Certified correlations of the spin-½ XYZ chain with a field along z and a three-spin term

Each site n ∈ ℤ has a spin Sₙ of length ½ (ħ = 1), and

H = Σₙ [SˣₙSˣₙ₊₁ + 0.75 SʸₙSʸₙ₊₁ + 0.4 SᶻₙSᶻₙ₊₁ − 0.75 Sᶻₙ + 0.5 (SˣₙSᶻₙ₊₁Sˣₙ₊₂ + SʸₙSᶻₙ₊₁Sʸₙ₊₂)].

Bound the mean of O = SˣₙSˣₙ₊₁, averaged over n, in every ground state, and then other correlations.

Bounds are rounded outwards (lower ones down, upper ones up). Widths come from the printed bounds.

The spectrum of O runs from −0.25 to 0.25. A matrix-product state of bond dimension χ = 48 has energy at most U = −0.3595 per site. A ground state of H is a trial state for H + tΣₙO, so if that operator's energy is at least L(t), then t⟨O⟩ ≥ L(t) − U.

For t = 1, that operator is the sum of the translates of

K = Sˣ₁Sˣ₂ + Sˣ₂Sˣ₃ + 0.375 Sʸ₁Sʸ₂ + 0.375 Sʸ₂Sʸ₃ + 0.2 Sᶻ₁Sᶻ₂ + 0.2 Sᶻ₂Sᶻ₃ − 0.18 Sᶻ₁ − 0.39 Sᶻ₂ − 0.18 Sᶻ₃ + 0.5 (Sˣ₁Sᶻ₂Sˣ₃ + Sʸ₁Sᶻ₂Sʸ₃).

The sectors of K begin at −0.5871 for even parity under Π(−1)^(s − m) and −0.5869 for odd. So ⟨O⟩ ≥ (−0.588 + 0.3595)/1 ≥ −0.229.

For t = −0.5, take

K = 0.25 Sˣ₁Sˣ₂ + 0.25 Sˣ₂Sˣ₃ + 0.375 Sʸ₁Sʸ₂ + 0.375 Sʸ₂Sʸ₃ + 0.2 Sᶻ₁Sᶻ₂ + 0.2 Sᶻ₂Sᶻ₃ − 0.19 Sᶻ₁ − 0.37 Sᶻ₂ − 0.19 Sᶻ₃ + 0.5 (Sˣ₁Sᶻ₂Sˣ₃ + Sʸ₁Sᶻ₂Sʸ₃).

The sectors of K begin at −0.293 for even parity and −0.31 for odd. So ⟨O⟩ ≤ (−0.31 + 0.3595)/(−0.5) ≤ −0.099.

Averaged over translations, any state's density matrix on S₁…S₇ has equal marginals on its first and last six spins. Minimizing the energy over all such matrices, at round values of t picked with hindsight from the optimization below, gives:

t | L(t) | ⟨O⟩
−0.5 | −0.296 | ≤ −0.127
−0.2 | −0.3315 | ≤ −0.140
−0.1 | −0.3471 | ≤ −0.124
0.2 | −0.4005 | ≥ −0.205
0.5 | −0.461 | ≥ −0.203
1 | −0.569 | ≥ −0.210

With t optimized for each side, and shown rounded, the interval closes as follows. Each row rests on separate certificates, which are not printed. Widths are fractions of the operator's spectral range.

cluster | L(0) | best t (lower, upper) | ⟨O⟩ | width | time
S₁S₂S₃ | −0.377 | 1.1, −0.45 | −0.228 to −0.104 | 25% | 0.04 s
S₁…S₄ | −0.373 | 1.0, −0.38 | −0.228 to −0.128 | 20% | 0.05 s
S₁…S₅ | −0.372 | 0.824, −0.394 | −0.214 to −0.129 | 17% | 0.07 s
S₁…S₆ | −0.3653 | 0.40, −0.30 | −0.203 to −0.134 | 14% | 0.2 s
S₁…S₇ | −0.3639 | 0.34, −0.25 | −0.202 to −0.141 | 12% | 2 s

Without any U, S₁…S₇ allows −0.25 to 0.25; with U = −0.326 (χ = 1), −0.237 to −0.062; with U = −0.3576 (χ = 2), −0.207 to −0.134.

The same method bounds other means. The last two columns, from the density matrix that gives L(0) and from the trial state, are uncertified.

operator | spectral range | proved on S₁…S₇ | width | at L(0) | trial state
SˣₙSˣₙ₊₁ | 0.5 | −0.202 to −0.141 | 12% | −0.173 | −0.173
SʸₙSʸₙ₊₁ | 0.5 | −0.157 to −0.084 | 15% | −0.123 | −0.110
SᶻₙSᶻₙ₊₁ | 0.5 | −0.127 to −0.041 | 17% | −0.089 | −0.072
Sᶻₙ | 1 | 0.066 to 0.185 | 12% | 0.121 | 0.139
SˣₙSᶻₙ₊₁Sˣₙ₊₂ + SʸₙSᶻₙ₊₁Sʸₙ₊₂ | 0.5 | 0.031 to 0.078 | 9.4% | 0.056 | 0.057
SˣₙSˣₙ₊₂ | 0.5 | 0.071 to 0.178 | 21% | 0.128 | 0.134
SᶻₙSᶻₙ₊₂ | 0.5 | −0.009 to 0.045 | 11% | 0.014 | 0.016
SʸₙSʸₙ₊₂ | 0.5 | 0.005 to 0.100 | 19% | 0.051 | 0.043
SˣₙSˣₙ₊₃ | 0.5 | −0.175 to −0.043 | 26% | −0.115 | −0.118

The sign of ⟨SᶻₙSᶻₙ₊₂⟩ stays open.